Is there a bond in the 1sσ state of BeLi⁶⁺?

An electron in ℝ³ has H = −½Δ − 4/r_A − 3/r_B in atomic units, with A and B fixed R apart. In ξ = (r_A+r_B)/R and η = (r_B−r_A)/R, the level that becomes 1s in the united atom, 1sσ, has axial angular momentum m = 0, no node in ξ and no node in η. With its energy E(R), does W = E + 12/R have a well, or dip under its limit at infinite R?

Bounds are rounded outwards (lower ones down, upper ones up), with R²E rounded down, distances after "good to" up and chords' coefficients to the nearest. The percentage and the limit on t come from the printed numbers, and are rounded down.

At large R, 1sσ becomes A's n = 1 parabolic state with n₁ = 0, n₂ = 0, at −8. There W ≈ −8 + 9/R (uncertified), which repels at long range through the charges 3 and 3 of the fragments.

With E = −2p²/R², 2r_Ar_B(H−E) is the sum of X = −∂(ξ²−1)∂ + p²(ξ²−1) − 7Rξ on ξ > 1 and Y = −∂(1−η²)∂ + p²(1−η²) − Rη on |η| < 1. X's lowest eigenvalue α and Y's lowest β grow with p and cancel at the level, so 1sσ lies above a trial energy exactly when α + β > 0 there. On Laguerre and Legendre series, X and Y are diagonal plus a sum of squares. Dropping the squares beyond a cut gives exact floors under α and β, and zeroing the coefficients beyond it gives ceilings. At R = 1.2, cuts at N Laguerre and L Legendre terms give:
N | L | W ≥ | W ≤ | above −8?
2 | 2 | −16.19 | 0.69 | undecided
2 | 4 | −1.53 | −0.52 | yes
2 | 6 | −0.58 | −0.56 | yes

By the virial theorem the product RE falls as R grows, with slope −⟨−½Δ⟩. So a floor under E at R keeps W ≥ −8 inwards as far as (RE + 12)/(−8). From R = 10:
E(10) ≥ −8.31, so RW ≥ 10×(−8.31) + 12 = −71.1, good to 8.9.
E(8.9) ≥ −8.34, so RW ≥ 8.9×(−8.34) + 12 = −62.226, good to 7.8.
E(7.8) ≥ −8.39, so RW ≥ 7.8×(−8.39) + 12 = −53.442, good to 6.7.
E(6.7) ≥ −8.45, so RW ≥ 6.7×(−8.45) + 12 = −44.615, good to 5.6.
E(5.6) ≥ −8.54, so RW ≥ 5.6×(−8.54) + 12 = −35.824, good to 4.5.
E(4.5) ≥ −8.67, so RW ≥ 4.5×(−8.67) + 12 = −27.015, good to 3.4.
E(3.4) ≥ −8.89, so RW ≥ 3.4×(−8.89) + 12 = −18.226, good to 2.3.
E(2.3) ≥ −9.31, so RW ≥ 2.3×(−9.31) + 12 = −9.413, good to 1.2.
E(1.2) ≥ −10.6, so RW ≥ 1.2×(−10.6) + 12 = −0.72, good to 0.1.
E(0.1) ≥ −22.6, so RW ≥ 0.1×(−22.6) + 12 = 9.74, which isn't negative.
These 10 steps (70 ms) prove W ≥ −8 for all R ≤ 10. They exclude neither a well above −8 nor one beyond 10. The 9/R alone would allow steps of 9/8 ≈ 1.12; the first is 1.1, and the shortest but the last 1.1.

As the lowest level of its symmetry, 1sσ also has a concave R²E, since in lengths scaled by R it is the minimum of expectation values that are linear in R. So its chords are floors, and 4 of them (with coefficients shown rounded) do the same work:
0 to 1: R²E from 0 to −11.16, so W ≥ 0.84/R ≥ 0.840
1 to 2: R²E from −11.16 to −38.03, so W ≥ 15.71/R² − 14.87/R ≥ −3.508
2 to 5: R²E from −38.03 to −215.01, so W ≥ 79.9567/R² − 46.9933/R ≥ −6.905
5 to 10: R²E from −215.01 to −830.01, so W ≥ 399.99/R² − 111/R ≥ −7.701

At R = 1.2, E ≤ −10.570 lies at least 2.57 under −8, which is at least 25.7% of the repulsion 12/1.2. Multiplying both charges by t and dividing R by t multiplies E by t² and the repulsion by t³, so 1sσ would dip under its limit for t < 0.257.